# A lower bound for every wave function made of electron pairs in fixed orbitals: one C–H σ bond and one C≡N bond of protonated hydrogen cyanide with its C–H3 bond stretched to 1.20 Å

Protonated hydrogen cyanide (CH₂N⁺, SMILES C#[NH+]), with its C–H3 bond stretched from 1.07 to 1.20 Å. It lies along z. Bond lengths in Å: C–N 1.13. We keep 8 electrons in 8 localized RHF/cc-pVDZ orbitals, and freeze the other 6. Filled in the mean field: 1 = σ(C–N), 2 = σ(C–H3), 3 = πx(C–N), 4 = πy(C–N). Empty: 5 = σ*(C–H3), 6 = πx*(C–N), 7 = πy*(C–N), 8 = σ*(C–N). Only h_pp and the Coulomb and exchange integrals are kept, as no others matter below.

H = Σ h_pq E_pq + ½ Σ (pq|rs) (E_pq E_rs − δ_qr E_ps), where E_pq = a†_p↑ a_q↑ + a†_p↓ a_q↓. It is defined by these rounded integrals, in units of 5 millihartree, with h_pq = h_qp and (pq|rs) = (qp|rs) = (rs|pq). Any others are zero.
h11 = −1103, h22 = −785, h33 = −856, h44 = −856, h55 = −580, h66 = −779, h77 = −779, h88 = −743
(11|11) = 170, (11|22) = 79, (11|33) = 125, (11|44) = 125, (11|55) = 71, (11|66) = 115, (11|77) = 115, (11|88) = 156, (22|22) = 137, (22|33) = 72, (22|44) = 72, (22|55) = 125, (22|66) = 91, (22|77) = 91, (22|88) = 89, (33|33) = 113, (33|44) = 104, (33|55) = 64, (33|66) = 106, (33|77) = 98, (33|88) = 121, (44|44) = 113, (44|55) = 64, (44|66) = 98, (44|77) = 106, (44|88) = 121, (55|55) = 132, (55|66) = 80, (55|77) = 80, (55|88) = 79, (66|66) = 111, (66|77) = 102, (66|88) = 118, (77|77) = 111, (77|88) = 118, (88|88) = 156
(12|12) = 2, (13|13) = 19, (14|14) = 19, (15|15) = 1, (16|16) = 6, (17|17) = 6, (18|18) = 30, (23|23) = 3, (24|24) = 3, (25|25) = 30, (26|26) = 9, (27|27) = 9, (28|28) = 5, (34|34) = 5, (35|35) = 2, (36|36) = 30, (37|37) = 3, (38|38) = 8, (45|45) = 2, (46|46) = 3, (47|47) = 30, (48|48) = 8, (56|56) = 5, (57|57) = 5, (58|58) = 3, (67|67) = 4, (68|68) = 10, (78|78) = 10

Proved bounds are rounded outwards, the gaps between them come from the printed numbers, and a number after “at most” is rounded up. Means, estimates and other approximate numbers below are rounded one at a time, so a list of them can miss its exact total in the last digit, and one that shows as zero may just be small.

Let E be the lowest energy of 8 electrons among states in which each of these orbitals is either empty or doubly occupied (seniority zero). They include perfect pairing, the antisymmetrized geminal power and pair coupled cluster in these orbitals, so a lower bound on E limits the expectation value of H in any of those wave functions.

## Pairs as hard-core bosons

Let b_p = a_p↓ a_p↑ and N_p = b_p†b_p, which is 0 or 1. The b of different orbitals commute, and b_p b_p† = 1 − N_p. On these states
H = Σ_p (2 h_pp + (pp|pp)) N_p + Σ_{p<q} (4 (pp|qq) − 2 K_pq) N_p N_q + Σ_{p<q} K_pq (b_p†b_q + b_q†b_p),
with K_pq = (pq|pq). Count departures from the mean-field state Φ by x_i = 1 − N_i for its filled orbitals and x_a = N_a for its empty ones. Then the first two sums are
D = −4461 + 800 x1 + 557 x2 + 449 x3 + 449 x4 + 198 x5 + 97 x6 + 97 x7 + 516 x8 + 312 x1x2 + 462 x1x3 + 462 x1x4 − 282 x1x5 − 448 x1x6 − 448 x1x7 − 564 x1x8 + 282 x2x3 + 282 x2x4 − 440 x2x5 − 346 x2x6 − 346 x2x7 − 346 x2x8 + 406 x3x4 − 252 x3x5 − 364 x3x6 − 386 x3x7 − 468 x3x8 − 252 x4x5 − 386 x4x6 − 364 x4x7 − 468 x4x8 + 310 x5x6 + 310 x5x7 + 310 x5x8 + 400 x6x7 + 452 x6x8 + 452 x7x8

## A trial state

Moving a pair from i to a raises D by some Δ. If that were the only excitation, it would have the amplitude −t, with t = K/(Δ/2 + √(Δ²/4 + K²)), and would lower the energy by K t. These are the main ones. Of the 16 excitations with a nonzero K, we keep only the ten with the largest t.

| i → a | K | Δ | t | K t |
| --- | --- | --- | --- | --- |
| 1 → 8 | 30 | 752 | 0.0398 | 1.19 |
| 2 → 5 | 30 | 315 | 0.0944 | 2.83 |
| 2 → 6 | 9 | 308 | 0.029 | 0.26 |
| 2 → 7 | 9 | 308 | 0.029 | 0.26 |
| 3 → 6 | 30 | 182 | 0.1606 | 4.82 |
| 3 → 7 | 3 | 160 | 0.019 | 0.06 |
| 3 → 8 | 8 | 497 | 0.016 | 0.13 |
| 4 → 6 | 3 | 160 | 0.019 | 0.06 |
| 4 → 7 | 30 | 182 | 0.1606 | 4.82 |
| 4 → 8 | 8 | 497 | 0.016 | 0.13 |

Tuning the amplitudes numerically for the lowest energy gives
ψ = exp(−0.04 b8†b1 − 0.09 b5†b2 − 0.03 b6†b2 − 0.03 b7†b2 − 0.16 b6†b3 − 0.01 b7†b3 − 0.01 b8†b3 − 0.01 b6†b4 − 0.16 b7†b4 − 0.01 b8†b4) Φ.
Summing exactly over its 45 configurations gives ⟨x⟩ ≈ (0.002, 0.010, 0.025, 0.025, 0.008, 0.026, 0.026, 0.002). D has the mean −4447.513 and the hops −27.658, both rounded up, so E ≤ −4475.17.

## A nearly linear bound on D

The squares will need a positive multiple of each x, so first get rid of most of D's products. They are large, but they are nearly those of the square of the total charge. With y_i = −x_i and y_a = x_a, the sum Σ y is zero, so we may subtract (Σ λ_p y_p)(Σ y). That takes λ_p + λ_q from the coefficient of each y_p y_q, and λ_p from that of x_p, as x² = x. If every y_p y_q had the same coefficient, taking each λ to be half of it would remove them all. In general we tune the λ numerically for the best final bound, together with the bounds on the products that remain. That tuning allows the square of any combination of the b, or of the b†, and not only the simpler squares in the next section. Tuning the λ, with general squares and nothing rounded, reaches a lower bound of about −4476.82 (computed, not proved). With
λ = (242, 102, 180, 180, 72, 206, 206, 246),
D = −4461 + 558 x1 + 455 x2 + 269 x3 + 269 x4 + 126 x5 − 109 x6 − 109 x7 + 270 x8 − 32 x1x2 + 40 x1x3 + 40 x1x4 + 32 x1x5 − 76 x1x8 − 266 x2x5 − 38 x2x6 − 38 x2x7 + 2 x2x8 + 46 x3x4 + 22 x3x6 − 42 x3x8 + 22 x4x7 − 42 x4x8 + 32 x5x6 + 32 x5x7 − 8 x5x8 − 12 x6x7
Keep each positive product k_ia x_i x_a whose filled and empty orbitals are joined by a hop, and drop the other positive products. Bound each negative one by its own x, using x_p (1 − x_q) ≥ 0:
−32 x1x2 ≥ −32 x1, −76 x1x8 ≥ −76 x1, −266 x2x5 ≥ −266 x5, −38 x2x6 ≥ −38 x2, −38 x2x7 ≥ −38 x2, −42 x3x8 ≥ −42 x8, −42 x4x8 ≥ −42 x8, −8 x5x8 ≥ −8 x8, −12 x6x7 ≥ −6 x6 − 6 x7
That leaves
D ≥ −4461 + 450 x1 + 379 x2 + 269 x3 + 269 x4 − 140 x5 − 115 x6 − 115 x7 + 178 x8 + 32 x1x5 + 2 x2x8 + 22 x3x6 + 22 x4x7

## Squares that vanish to first order

To first order in its amplitudes, a state like ψ is annihilated by B_i = b_i† + Σ_a t_ia b_a† and by B_a = b_a + Σ_i t_ia b_i. Subtract Σ z_p B_p†B_p from H. Subtract the square of b_i†b_a + t_ia too, with the weight k_ia, which uses up a kept product and costs k_ia t_ia². That removes the hop between i and a exactly if t_ia = K_ia/(z_i + z_a + k_ia). The squares of the B also contain z_p x_p + r_p (1 − x_p), where r_p = Σ_q z_q t_pq², which we round up, and the r are what lowers the bound. A hop c between two filled or two empty orbitals becomes a square when |c| (x_p + x_q) is added, so that is taken from the x too. The z should be as large as all this allows. Subtracting μ Σ y trades the filled orbitals' coefficients against the empty ones'. The numerically tuned value μ = −198 leaves room for
z = (214.7, 175.9, 49.7, 49.7, 50.5, 69, 69, 354.9)
B1 = b1† + (1/297.2) b5† + (6/283.7) b6† + (6/283.7) b7† + (30/569.6) b8†
B2 = b2† + (30/226.4) b5† + (9/244.9) b6† + (9/244.9) b7† + (5/532.8) b8†
B3 = b3† + (2/100.2) b5† + (30/140.7) b6† + (3/118.7) b7† + (8/404.6) b8†
B4 = b4† + (2/100.2) b5† + (3/118.7) b6† + (30/140.7) b7† + (8/404.6) b8†
B5 = b5 + (1/297.2) b1 + (30/226.4) b2 + (2/100.2) b3 + (2/100.2) b4
B6 = b6 + (6/283.7) b1 + (9/244.9) b2 + (30/140.7) b3 + (3/118.7) b4
B7 = b7 + (6/283.7) b1 + (9/244.9) b2 + (3/118.7) b3 + (30/140.7) b4
B8 = b8 + (30/569.6) b1 + (5/532.8) b2 + (8/404.6) b3 + (8/404.6) b4

The squares' cross terms also change the hops between two filled or two empty orbitals, to c = K_pq − Σ_s z_s t_ps t_qs. The table below adds up their unrounded sizes for each orbital, and rounds up. The c are about
1.69 for 1–2, 18.28 for 1–3, 18.28 for 1–4, 2.20 for 2–3, 2.20 for 2–4, 4.10 for 3–4, 3.89 for 5–6, 3.89 for 5–7, 2.70 for 5–8, 3.13 for 6–7, 9.47 for 6–8, 9.47 for 7–8

| orbital | coefficient of x, with μ | z | r | sizes of its leftover hops | what is left |
| --- | --- | --- | --- | --- | --- |
| 1 | 252 | 214.7 | 1.047 | 38.26 | 0.087 |
| 2 | 181 | 175.9 | 1.105 | 6.09 | 0.115 |
| 3 | 71 | 49.7 | 3.34 | 24.58 | 0.06 |
| 4 | 71 | 49.7 | 3.34 | 24.58 | 0.06 |
| 5 | 58 | 50.5 | 3.131 | 10.49 | 0.141 |
| 6 | 83 | 69 | 2.625 | 16.49 | 0.135 |
| 7 | 83 | 69 | 2.625 | 16.49 | 0.135 |
| 8 | 376 | 354.9 | 0.65 | 21.64 | 0.11 |

No leftover is negative. The terms k t² add up to at most 2.001. Hence E ≥ −4461 − 1.047 − 1.105 − 3.34 − 3.34 − 3.131 − 2.625 − 2.625 − 0.65 − 2.001 = −4480.864.

The lower bound is at most 5.70 below the upper bound. Evaluating each nonnegative part in ψ shows where that slack lies.

| part | slack |
| --- | --- |
| the squares for the filled orbitals | 0.94 |
| the squares for the empty orbitals | 0.79 |
| the squares for the leftover hops | 2.56 |
| the squares of the b_i†b_a + t | 0.17 |
| the products that were dropped or bounded | 1.21 |
| the leftover terms in x, and rounding | 0.02 |
| rounding of the total and of the rows above | 0.01 |

## Putting the other hops to work

A hop K between two filled or two empty orbitals was paid for by the plain square of b_p + b_q or its adjoint, which doesn't vanish on ψ. Use the square of B_p + B_q instead. It pays for part of the main hops as well, and should win back up to about K Σ_s (t_ps + t_qs)².

| hop | K | estimated gain |
| --- | --- | --- |
| 1–2 | 2 | 0.06 |
| 1–3 | 19 | 1.19 |
| 1–4 | 19 | 1.19 |
| 2–3 | 3 | 0.27 |
| 2–4 | 3 | 0.27 |
| 3–4 | 5 | 0.58 |
| 5–6 | 5 | 0.43 |
| 5–7 | 5 | 0.43 |
| 5–8 | 3 | 0.08 |
| 6–7 | 4 | 0.48 |
| 6–8 | 10 | 0.64 |
| 7–8 | 10 | 0.64 |

Do this for 1–3, 1–4, 2–3, 2–4, 3–4, 5–6, 5–7, 5–8, 6–7, 6–8 and 7–8, and skip any hop whose estimate is under 5% of the largest. So subtract Σ Z_pq B_p†B_q, where the matrix Z has z on its diagonal and these K off it, and is positive definite. The amplitudes must now solve Σ_j Z_ij t_ja + Σ_b t_ib Z_ba + k_ia t_ia = K_ia, and r_p = Σ t_pq Z_qs t_sp. With μ = −204, take
z = (244.2, 173.1, 66, 66, 64.9, 89.3, 89.3, 381.5)
B1 = b1† + 0.0018 b5† + 0.0066 b6† + 0.0066 b7† + 0.047 b8†
B2 = b2† + 0.1246 b5† + 0.0292 b6† + 0.0292 b7† + 0.0071 b8†
B3 = b3† + 0.0051 b5† + 0.1668 b6† + 0.0074 b7† + 0.0118 b8†
B4 = b4† + 0.0051 b5† + 0.0074 b6† + 0.1668 b7† + 0.0118 b8†
B5 = b5 + 0.0018 b1 + 0.1246 b2 + 0.0051 b3 + 0.0051 b4
B6 = b6 + 0.0066 b1 + 0.0292 b2 + 0.1668 b3 + 0.0074 b4
B7 = b7 + 0.0066 b1 + 0.0292 b2 + 0.0074 b3 + 0.1668 b4
B8 = b8 + 0.047 b1 + 0.0071 b2 + 0.0118 b3 + 0.0118 b4

The squares' cross terms also change the hops between two filled or two empty orbitals, to c = K_pq − Z_pq − Σ t_ps Z_su t_uq. The table below adds up their unrounded sizes for each orbital, and rounds up. The c are about
1.77 for 1–2, −0.41 for 1–3, −0.41 for 1–4, −0.68 for 2–3, −0.68 for 2–4, −0.44 for 3–4, −0.77 for 5–6, −0.77 for 5–7, −0.20 for 5–8, −0.53 for 6–7, −0.42 for 6–8, −0.42 for 7–8

| orbital | coefficient of x, with μ | z | r | sizes of its leftover hops | what is left |
| --- | --- | --- | --- | --- | --- |
| 1 | 246 | 244.2 | 0.865 | 2.58 | 0.085 |
| 2 | 175 | 173.1 | 1.273 | 3.14 | 0.033 |
| 3 | 65 | 66 | 2.605 | 1.53 | 0.075 |
| 4 | 65 | 66 | 2.605 | 1.53 | 0.075 |
| 5 | 64 | 64.9 | 2.701 | 1.74 | 0.061 |
| 6 | 89 | 89.3 | 2.085 | 1.73 | 0.055 |
| 7 | 89 | 89.3 | 2.085 | 1.73 | 0.055 |
| 8 | 382 | 381.5 | 0.612 | 1.05 | 0.062 |

No leftover is negative. Rounding the amplitudes leaves hops between filled and empty orbitals whose sizes add up to at most 0.142. The terms k t² add up to at most 1.225. Hence E ≥ −4461 − 0.865 − 1.273 − 2.605 − 2.605 − 2.701 − 2.085 − 2.085 − 0.612 − 0.142 − 1.225 = −4477.198.

The lower bound is at most 2.03 below the upper bound. Evaluating each nonnegative part in ψ shows where that slack lies.

| part | slack |
| --- | --- |
| the squares for the filled orbitals | 0.28 |
| the squares for the empty orbitals | 0.16 |
| the squares for the leftover hops | 0.18 |
| the squares of the b_i†b_a + t | 0.03 |
| the products that were dropped or bounded | 1.21 |
| the leftover terms in x, and rounding | 0.15 |
| rounding of the total and of the rows above | 0.02 |

## Testing a natural-orbital functional

Piris's functional PNOF7 prescribes the means of x_p x_q and b_p†b_q directly, without a wave function. Pair the orbitals as 2–5, 3–6 and 4–7, and let φ_p = √(⟨x_p⟩(1 − ⟨x_p⟩)). The two orbitals of a pair are excited together, with ⟨b_i†b_a⟩ = −φ_i. Orbitals of different pairs are excited independently, and yet have ⟨b_p†b_q⟩ = −φ_p φ_q. With ⟨x⟩ = 0.013, 0.033 and 0.033 for the pairs, which is near its minimum, and 0 for any other orbital, its energy is about −4475.59. That is above the proved bound, so this test doesn't rule these means out. We paired only orbitals whose t in the first table is over 0.05, and more pairs could lower that energy.

## Result

So, rounding outwards, −4477.20 ≤ E ≤ −4475.17 is proved for this Hamiltonian. The window is 2.03 wide (about 10 millihartree), against the 14.17 by which the upper bound lies below the mean-field determinant. Diagonalizing in floating point gives E ≈ −4475.25, which isn't part of the proof.

# The same method for one C–H σ bond and one C≡N bond of protonated hydrogen cyanide with its C–H3 bond stretched to 1.65 Å

Protonated hydrogen cyanide (CH₂N⁺, SMILES C#[NH+]), with its C–H3 bond stretched from 1.07 to 1.65 Å. It lies along z. Bond lengths in Å: C–N 1.13. We keep 8 electrons in 8 localized RHF/cc-pVDZ orbitals, and freeze the other 6. Filled in the mean field: 1 = σ(C–N), 2 = σ(C–H3), 3 = πx(C–N), 4 = πy(C–N). Empty: 5 = σ*(C–H3), 6 = πx*(C–N), 7 = πy*(C–N), 8 = σ*(C–N). Only h_pp and the Coulomb and exchange integrals are kept, as no others matter below.

H = Σ h_pq E_pq + ½ Σ (pq|rs) (E_pq E_rs − δ_qr E_ps), where E_pq = a†_p↑ a_q↑ + a†_p↓ a_q↓. It is defined by these rounded integrals, in units of 5 millihartree, with h_pq = h_qp and (pq|rs) = (qp|rs) = (rs|pq). Any others are zero.
h11 = −1093, h22 = −720, h33 = −845, h44 = −845, h55 = −542, h66 = −765, h77 = −765, h88 = −727
(11|11) = 171, (11|22) = 76, (11|33) = 125, (11|44) = 125, (11|55) = 60, (11|66) = 115, (11|77) = 115, (11|88) = 155, (22|22) = 118, (22|33) = 69, (22|44) = 69, (22|55) = 103, (22|66) = 87, (22|77) = 87, (22|88) = 86, (33|33) = 113, (33|44) = 104, (33|55) = 55, (33|66) = 105, (33|77) = 98, (33|88) = 120, (44|44) = 113, (44|55) = 55, (44|66) = 98, (44|77) = 105, (44|88) = 120, (55|55) = 122, (55|66) = 67, (55|77) = 67, (55|88) = 67, (66|66) = 111, (66|77) = 102, (66|88) = 118, (77|77) = 111, (77|88) = 118, (88|88) = 153
(12|12) = 2, (13|13) = 19, (14|14) = 19, (15|15) = 1, (16|16) = 6, (17|17) = 6, (18|18) = 30, (23|23) = 3, (24|24) = 3, (25|25) = 28, (26|26) = 9, (27|27) = 9, (28|28) = 5, (34|34) = 5, (35|35) = 1, (36|36) = 29, (37|37) = 3, (38|38) = 7, (45|45) = 1, (46|46) = 3, (47|47) = 29, (48|48) = 7, (56|56) = 4, (57|57) = 4, (58|58) = 2, (67|67) = 4, (68|68) = 10, (78|78) = 10

Let E be the lowest energy of 8 electrons among states in which each of these orbitals is either empty or doubly occupied (seniority zero).

## Pairs as hard-core bosons

On these states
H = Σ_p (2 h_pp + (pp|pp)) N_p + Σ_{p<q} (4 (pp|qq) − 2 K_pq) N_p N_q + Σ_{p<q} K_pq (b_p†b_q + b_q†b_p),
with K_pq = (pq|pq). Count departures from the mean-field state Φ by x_i = 1 − N_i for its filled orbitals and x_a = N_a for its empty ones. Then the first two sums are
D = −4321 + 791 x1 + 482 x2 + 439 x3 + 439 x4 + 68 x5 + 107 x6 + 107 x7 + 525 x8 + 300 x1x2 + 462 x1x3 + 462 x1x4 − 238 x1x5 − 448 x1x6 − 448 x1x7 − 560 x1x8 + 270 x2x3 + 270 x2x4 − 356 x2x5 − 330 x2x6 − 330 x2x7 − 334 x2x8 + 406 x3x4 − 218 x3x5 − 362 x3x6 − 386 x3x7 − 466 x3x8 − 218 x4x5 − 386 x4x6 − 362 x4x7 − 466 x4x8 + 260 x5x6 + 260 x5x7 + 264 x5x8 + 400 x6x7 + 452 x6x8 + 452 x7x8

## A trial state

Of the 16 excitations with a nonzero K, we keep only the ten with the largest t.

| i → a | K | Δ | t | K t |
| --- | --- | --- | --- | --- |
| 1 → 8 | 30 | 756 | 0.0396 | 1.19 |
| 2 → 5 | 28 | 194 | 0.1414 | 3.96 |
| 2 → 6 | 9 | 259 | 0.0347 | 0.31 |
| 2 → 7 | 9 | 259 | 0.0347 | 0.31 |
| 3 → 6 | 29 | 184 | 0.1539 | 4.46 |
| 3 → 7 | 3 | 160 | 0.019 | 0.06 |
| 3 → 8 | 7 | 498 | 0.014 | 0.10 |
| 4 → 6 | 3 | 160 | 0.019 | 0.06 |
| 4 → 7 | 29 | 184 | 0.1539 | 4.46 |
| 4 → 8 | 7 | 498 | 0.014 | 0.10 |

Tuning the amplitudes numerically for the lowest energy gives
ψ = exp(−0.04 b8†b1 − 0.14 b5†b2 − 0.03 b6†b2 − 0.03 b7†b2 − 0.15 b6†b3 − 0.01 b7†b3 − 0.01 b8†b3 − 0.01 b6†b4 − 0.15 b7†b4 − 0.01 b8†b4) Φ.
Summing exactly over its 45 configurations gives ⟨x⟩ ≈ (0.002, 0.021, 0.022, 0.022, 0.019, 0.023, 0.023, 0.002). D has the mean −4307.40 and the hops −28.23, both rounded up, so E ≤ −4335.63.

## A nearly linear bound on D

With y_i = −x_i and y_a = x_a, the sum Σ y is zero, so we may subtract (Σ λ_p y_p)(Σ y). Tuning the λ, with general squares and nothing rounded, reaches a lower bound of about −4337.70 (computed, not proved). With
λ = (234, 98, 172, 172, 46, 214, 214, 238),
D = −4321 + 557 x1 + 384 x2 + 267 x3 + 267 x4 + 22 x5 − 107 x6 − 107 x7 + 287 x8 − 32 x1x2 + 56 x1x3 + 56 x1x4 + 42 x1x5 − 88 x1x8 − 212 x2x5 − 18 x2x6 − 18 x2x7 + 2 x2x8 + 62 x3x4 + 24 x3x6 − 56 x3x8 + 24 x4x7 − 56 x4x8 − 20 x5x8 − 28 x6x7
Keep each positive product k_ia x_i x_a whose filled and empty orbitals are joined by a hop, and drop the other positive products. Bound each negative one by its own x, using x_p (1 − x_q) ≥ 0:
−32 x1x2 ≥ −32 x1, −88 x1x8 ≥ −88 x1, −212 x2x5 ≥ −212 x5, −18 x2x6 ≥ −15 x2 − 3 x6, −18 x2x7 ≥ −15 x2 − 3 x7, −56 x3x8 ≥ −56 x8, −56 x4x8 ≥ −56 x8, −20 x5x8 ≥ −20 x8, −28 x6x7 ≥ −14 x6 − 14 x7
That leaves
D ≥ −4321 + 437 x1 + 354 x2 + 267 x3 + 267 x4 − 190 x5 − 124 x6 − 124 x7 + 155 x8 + 42 x1x5 + 2 x2x8 + 24 x3x6 + 24 x4x7

## Squares that vanish to first order

Subtract Σ z_p B_p†B_p from H. Subtract the square of b_i†b_a + t_ia too, with the weight k_ia, which uses up a kept product and costs k_ia t_ia². That removes the hop between i and a exactly if t_ia = K_ia/(z_i + z_a + k_ia). The numerically tuned value μ = −220 leaves room for
z = (180.1, 129.5, 27, 27, 26.6, 81.7, 81.7, 354.6)
B1 = b1† + (1/248.7) b5† + (6/261.8) b6† + (6/261.8) b7† + (30/534.7) b8†
B2 = b2† + (28/156.1) b5† + (9/211.2) b6† + (9/211.2) b7† + (5/486.1) b8†
B3 = b3† + (1/53.6) b5† + (29/132.7) b6† + (3/108.7) b7† + (7/381.6) b8†
B4 = b4† + (1/53.6) b5† + (3/108.7) b6† + (29/132.7) b7† + (7/381.6) b8†
B5 = b5 + (1/248.7) b1 + (28/156.1) b2 + (1/53.6) b3 + (1/53.6) b4
B6 = b6 + (6/261.8) b1 + (9/211.2) b2 + (29/132.7) b3 + (3/108.7) b4
B7 = b7 + (6/261.8) b1 + (9/211.2) b2 + (3/108.7) b3 + (29/132.7) b4
B8 = b8 + (30/534.7) b1 + (5/486.1) b2 + (7/381.6) b3 + (7/381.6) b4

The squares' cross terms also change the hops between two filled or two empty orbitals, to c = K_pq − Σ_s z_s t_ps t_qs. The table below adds up their unrounded sizes for each orbital, and rounds up. The c are about
1.62 for 1–2, 18.17 for 1–3, 18.17 for 1–4, 1.99 for 2–3, 1.99 for 2–4, 3.89 for 3–4, 2.87 for 5–6, 2.87 for 5–7, 1.70 for 5–8, 3.34 for 6–7, 9.59 for 6–8, 9.59 for 7–8

| orbital | coefficient of x, with μ | z | r | sizes of its leftover hops | what is left |
| --- | --- | --- | --- | --- | --- |
| 1 | 217 | 180.1 | 1.203 | 37.97 | 0.133 |
| 2 | 134 | 129.5 | 1.191 | 5.6 | 0.091 |
| 3 | 47 | 27 | 4.093 | 24.05 | 0.043 |
| 4 | 47 | 27 | 4.093 | 24.05 | 0.043 |
| 5 | 30 | 26.6 | 4.189 | 7.45 | 0.139 |
| 6 | 96 | 81.7 | 1.64 | 15.81 | 0.13 |
| 7 | 96 | 81.7 | 1.64 | 15.81 | 0.13 |
| 8 | 375 | 354.6 | 0.599 | 20.89 | 0.109 |

No leftover is negative. The terms k t² add up to at most 2.294. Hence E ≥ −4321 − 1.203 − 1.191 − 4.093 − 4.093 − 4.189 − 1.64 − 1.64 − 0.599 − 2.294 = −4341.942.

The lower bound is at most 6.32 below the upper bound.

| part | slack |
| --- | --- |
| the squares for the filled orbitals | 0.81 |
| the squares for the empty orbitals | 1.18 |
| the squares for the leftover hops | 2.37 |
| the squares of the b_i†b_a + t | 0.28 |
| the products that were dropped or bounded | 1.65 |
| the leftover terms in x, and rounding | 0.02 |
| rounding of the total and of the rows above | 0.01 |

## Putting the other hops to work

A hop K between two filled or two empty orbitals was paid for by the plain square of b_p + b_q or its adjoint, which doesn't vanish on ψ. Use the square of B_p + B_q instead.

| hop | K | estimated gain |
| --- | --- | --- |
| 1–2 | 2 | 0.09 |
| 1–3 | 19 | 1.27 |
| 1–4 | 19 | 1.27 |
| 2–3 | 3 | 0.34 |
| 2–4 | 3 | 0.34 |
| 3–4 | 5 | 0.62 |
| 5–6 | 4 | 0.43 |
| 5–7 | 4 | 0.43 |
| 5–8 | 2 | 0.08 |
| 6–7 | 4 | 0.52 |
| 6–8 | 10 | 0.67 |
| 7–8 | 10 | 0.67 |

Do this for 1–2, 1–3, 1–4, 2–3, 2–4, 3–4, 5–6, 5–7, 5–8, 6–7, 6–8 and 7–8. So subtract Σ Z_pq B_p†B_q, where the matrix Z has z on its diagonal and these K off it, and is positive definite. The amplitudes must now solve Σ_j Z_ij t_ja + Σ_b t_ib Z_ba + k_ia t_ia = K_ia, and r_p = Σ t_pq Z_qs t_sp. With μ = −228, take
z = (208.8, 125.6, 40.3, 40.3, 39.7, 103.7, 103.7, 382.6)
B1 = b1† + 0.0022 b5† + 0.0064 b6† + 0.0064 b7† + 0.0498 b8†
B2 = b2† + 0.1678 b5† + 0.033 b6† + 0.033 b7† + 0.0075 b8†
B3 = b3† − 0.0033 b5† + 0.1704 b6† + 0.008 b7† + 0.0099 b8†
B4 = b4† − 0.0033 b5† + 0.008 b6† + 0.1704 b7† + 0.0099 b8†
B5 = b5 + 0.0022 b1 + 0.1678 b2 − 0.0033 b3 − 0.0033 b4
B6 = b6 + 0.0064 b1 + 0.033 b2 + 0.1704 b3 + 0.008 b4
B7 = b7 + 0.0064 b1 + 0.033 b2 + 0.008 b3 + 0.1704 b4
B8 = b8 + 0.0498 b1 + 0.0075 b2 + 0.0099 b3 + 0.0099 b4

The squares' cross terms also change the hops between two filled or two empty orbitals, to c = K_pq − Z_pq − Σ t_ps Z_su t_uq. The table below adds up their unrounded sizes for each orbital, and rounds up. The c are about
−0.26 for 1–2, −0.40 for 1–3, −0.40 for 1–4, −0.78 for 2–3, −0.78 for 2–4, −0.47 for 3–4, −0.77 for 5–6, −0.77 for 5–7, −0.20 for 5–8, −0.48 for 6–7, −0.36 for 6–8, −0.36 for 7–8

| orbital | coefficient of x, with μ | z | r | sizes of its leftover hops | what is left |
| --- | --- | --- | --- | --- | --- |
| 1 | 209 | 208.8 | 0.972 | 1.07 | 0.102 |
| 2 | 126 | 125.6 | 1.478 | 1.83 | 0.048 |
| 3 | 39 | 40.3 | 3.098 | 1.66 | 0.138 |
| 4 | 39 | 40.3 | 3.098 | 1.66 | 0.138 |
| 5 | 38 | 39.7 | 3.533 | 1.74 | 0.093 |
| 6 | 104 | 103.7 | 1.412 | 1.61 | 0.102 |
| 7 | 104 | 103.7 | 1.412 | 1.61 | 0.102 |
| 8 | 383 | 382.6 | 0.574 | 0.92 | 0.054 |

No leftover is negative. Rounding the amplitudes leaves hops between filled and empty orbitals whose sizes add up to at most 0.149. The terms k t² add up to at most 1.395. Hence E ≥ −4321 − 0.972 − 1.478 − 3.098 − 3.098 − 3.533 − 1.412 − 1.412 − 0.574 − 0.149 − 1.395 = −4338.121.

The lower bound is at most 2.50 below the upper bound.

| part | slack |
| --- | --- |
| the squares for the filled orbitals | 0.21 |
| the squares for the empty orbitals | 0.21 |
| the squares for the leftover hops | 0.19 |
| the squares of the b_i†b_a + t | 0.05 |
| the products that were dropped or bounded | 1.65 |
| the leftover terms in x, and rounding | 0.17 |
| rounding of the total and of the rows above | 0.02 |

## Testing a natural-orbital functional

Piris's functional PNOF7 prescribes the means of x_p x_q and b_p†b_q directly, without a wave function. Pair the orbitals as 2–5, 3–6 and 4–7, and let φ_p = √(⟨x_p⟩(1 − ⟨x_p⟩)). With ⟨x⟩ = 0.028, 0.032 and 0.032 for the pairs, which is near its minimum, and 0 for any other orbital, its energy is about −4336.35. That is above the proved bound, so this test doesn't rule these means out. We paired only orbitals whose t in the first table is over 0.05, and more pairs could lower that energy.

## Result

So, rounding outwards, −4338.13 ≤ E ≤ −4335.63 is proved for this Hamiltonian. The window is 2.50 wide (about 13 millihartree), against the 14.63 by which the upper bound lies below the mean-field determinant. Diagonalizing in floating point gives E ≈ −4335.70, which isn't part of the proof.